Bose–Bose mixture on the honeycomb lattice at filling 3/4 + 1/4

Each site of the infinite honeycomb lattice holds any number of bosons a and b, with n = n_a + n_b. A site has 3 neighbours.
H = −Σ_⟨ij⟩ K_ij + Σ u_i, with K_ij = a_i†a_j + ½b_i†b_j + h.c. and u = 8n_a(n_a − 1) + 8n_b(n_b − 1) + 8n_a n_b.
Bound e, the lowest energy per site at mean density ⟨n_a⟩ = 3/4 and ⟨n_b⟩ = 1/4.

Bounds and percentage ranges are rounded outwards (lower ends down, upper ends up). Gaps and other percentages come from the printed numbers.

Anderson's bound writes H as a sum of overlapping cluster Hamiltonians h, each at least its lowest level. A chemical potential handles the density: replacing u by v = u − n_a − 0.98n_b shifts e by −0.995. Each h conserves N = Σ n, so small N can be diagonalized (levels at or near the minimum are rounded down, to certified floors). For the tail of large N, h is bounded by a sum of one-site floors, since K_ij ≤ κ_i + κ_j with κ = n_a + ½n_b, and minimizing over the composition gives u ≥ 6n² − 8n. Of the coefficients of n_a and n_b, the lower is used for n.
A bond has h = −K₁₂ + (1/3)(v₁ + v₂). On |a, b⟩, |ab, 0⟩ (symmetrized) it is [−0.66, −3/2; −3/2, 301/150]. For N = 0…3 the lowest levels, with their (N_a, N_b), are 0, −1.3334 (1, 0), −1.3336 (1, 1), 0.391 (2, 1). For whole n the floor is 2n² − 4n ≥ 2n − 4 on each end, so h ≥ 2N − 8, which is at least 0 from N = 4 on. So e ≥ 0.995 + 3/2 × (−1.3336) ≥ −1.006.

For the star of bonds around a site, let h be 0.7u − 2.7n_a − 2.68n_b at the centre, plus the mean of 0.3u − 0.18n_a − 0.35n_b − 1.5K over its 3 neighbours. For N = 0…8 the lowest levels, with their (N_a, N_b), are 0, −2.959 (1, 0), −3.339 (2, 0), −3.522 (2, 1), −3.5261 (3, 1), −3.068 (3, 2), −2.438 (3, 3), −1.531 (4, 3), −0.001 (4, 4). For whole n the floor is 4.2n² − 9.8n ≥ 1.7n − 7.3 on the centre and 0.6n² − 1.36n ≥ 1.7n − 3.78 on each of 3 tips, so h ≥ 1.7N − 18.64, which is at least −3.34 from N = 9 on. The stars add up to H with u replaced by u − 2.88n_a − 3.03n_b, so e ≥ 2.9175 − 3.5261 ≥ −0.609.

Trial states bound e from above. The best Gutzwiller product of one-site states that was found has probabilities P(0), P(1), … ≈ 0.070, 0.860, 0.069, 0.001, <0.001, … with |⟨a⟩| = 0.48 and |⟨b⟩| = 0.32. From its unrounded amplitudes, on-site energy 0.72024 and hopping −0.84223 give e ≤ −0.121. Products of clusters of 2 sites, holding 1/3 of the bonds, give −0.189. Those of 3 sites, holding 4/9 of the bonds, give −0.215.

In the table, a cluster's bonds first have equal weights within a class, each with its share of its ends. Then each u, n_a, n_b and bond gets its own weight. The chemical potential is optimized for every entry. Sectors up to the listed N are certified one by one, on symmetric states, which hold the lowest level by Perron–Frobenius. Gaps from the reweighted bounds to −0.215 are relative to T = 0.825, the size of the hopping energy in the cluster product.
clusters | sites | N ≤ | states in the largest sector | e ≥ (equal) | e ≥ (reweighted) | gap | seconds
bonds | 2 | 18 | 50 | −1.006 | −1.006 | 96% | 0.6
pairs of adjacent bonds | 3 | 7 | 78 | −0.772 | −0.744 | 64% | 0.3
stars | 4 | 8 | 246 | −0.643 | −0.609 | 48% | 0.8
hexagons | 6 | 12 | 18047 | −0.588 | −0.588 | 45% | 9

At the optimum the 6-site cluster has N = 6, and P(n) ≈ 0.055, 0.891, 0.054, <0.001, …, against 0.059, 0.882, 0.058, 0.001, <0.001, … in the cluster product. Thus −0.588 ≤ e ≤ −0.215, and the Gutzwiller bound is too high by 11% to 57% of T.

With the hopping scaled by s, using reweighted stars:
s | e ≥ | Gutzwiller e ≤
1/4 | −0.031 | 0.000
1/2 | −0.135 | 0.000
3/4 | −0.327 | −0.0001
5/4 | −0.972 | −0.392
3/2 | −1.398 | −0.752
2 | −2.380 | −1.629
As e is concave in s, the true hopping energy at s = 1 is at least (−2.38 + 0.215)/1 = −2.165 and at most (−0.215 + 0.031)/0.75 < −0.245.